Symmetry sectors of the t–J model on two triangles that share a side

The bonds ⟨ij⟩ are 1–2, 1–3, 2–3, 2–4, 3–4. N electrons, at most one to a site, hop with amplitude −t and interact by Σ J(Sᵢ·Sⱼ − nᵢnⱼ/4). Enclose the lowest eigenvalue E₀, and find its symmetry, for
  (a) N = 2; t = −1; J = 4
  (b) N = 2; t = 1 on 2–3 and 2 elsewhere; J = 1

Bounds are rounded outwards (lower ones down, upper ones up), and the distance from E₀ to the levels of any other sector is rounded down.

(a) Label an empty site 0, and order the creation operators by site, ↑ before ↓. A symmetry relabels them, and reordering gives a sign. Take Sᶻ = 0, which every multiplet has. Split the 12 states by their signs under the site swap (1 4)(2 3), the site swap (1 4) and ↑ ↔ ↓. In a sector, the amplitudes of a few configurations fix the rest, and each row below gives Hψ at one of them.

Sector (+ + +), on ↑↓00: one level, 1.

Sector (+ + −), on ↑↓00, ↑00↓, 0↑↓0: [[−3, 1, 1], [4, 0, 0], [4, 0, −4]]. Its characteristic polynomial is x³ + 7x² + 4x − 16. At x = −5.85 − u, it is −(u³ + 10.55u² + 24.7675u + 0.0441…), which has no zero for u ≥ 0, and at x = −5.84 it has the other sign, about 0.20. So the lowest root lies between −5.85 and −5.84.

Sector (+ − +), on ↑↓00: one level, −1.

Sector (+ − −), on ↑↓00: one level, −5.

Sector (− + +), on ↑↓00, 0↑↓0: [[−1, −1], [−4, 0]]. Each diagonal entry, less the sizes of the rest of its row, gives the start of a Gershgorin disc: −2, −4. So no level is below −4.

Sector (− + −), on ↑↓00: one level, −5.

Sector (− − +), on ↑↓00, ↑00↓: [[1, 1], [4, 0]]. Gershgorin's discs start at 0, −4. So no level is below −4.

Sector (− − −), on ↑↓00: one level, −3.

So −5.85 ≤ E₀ ≤ −5.84, in sector (+ + −). Every level of the other sectors is at least 0.84 higher. Under ↑ ↔ ↓, total spin S has the sign (−1)^(N/2 − S), and only S = 0 and 1 occur. The spin is 0.

(b) Split the 12 states by their signs under the site swap (1 4)(2 3), the site swap (1 4) and ↑ ↔ ↓.

Sector (+ + +), on ↑↓00: one level, −1.

Sector (+ + −), on ↑↓00, ↑00↓, 0↑↓0: [[−2, −2, −2], [−8, 0, 0], [−8, 0, −1]]. Its polynomial is x³ + 3x² − 30x − 16. At x = −6.98 − u, it is −(u³ + 17.94u² + 74.2812u + 0.507…), and at x = −6.97 it is about 0.23. So the lowest root lies between −6.98 and −6.97.

Sector (+ − +), on ↑↓00: one level, 1.

Sector (+ − −), on ↑↓00: one level, 0.

Sector (− + +), on ↑↓00, 0↑↓0: [[1, 2], [8, 0]]. Its polynomial is x² − x − 16. The lowest root is 1/2 − √65/2 ≈ −3.5311.

Sector (− + −), on ↑↓00: one level, 0.

Sector (− − +), on ↑↓00, ↑00↓: [[−1, −2], [−8, 0]]. Its polynomial is x² + x − 16. The lowest root is −1/2 − √65/2 ≈ −4.5311.

Sector (− − −), on ↑↓00: one level, −2.

So −6.98 ≤ E₀ ≤ −6.97, in sector (+ + −). Every level of the other sectors is at least 2.43 higher. The spin is 0.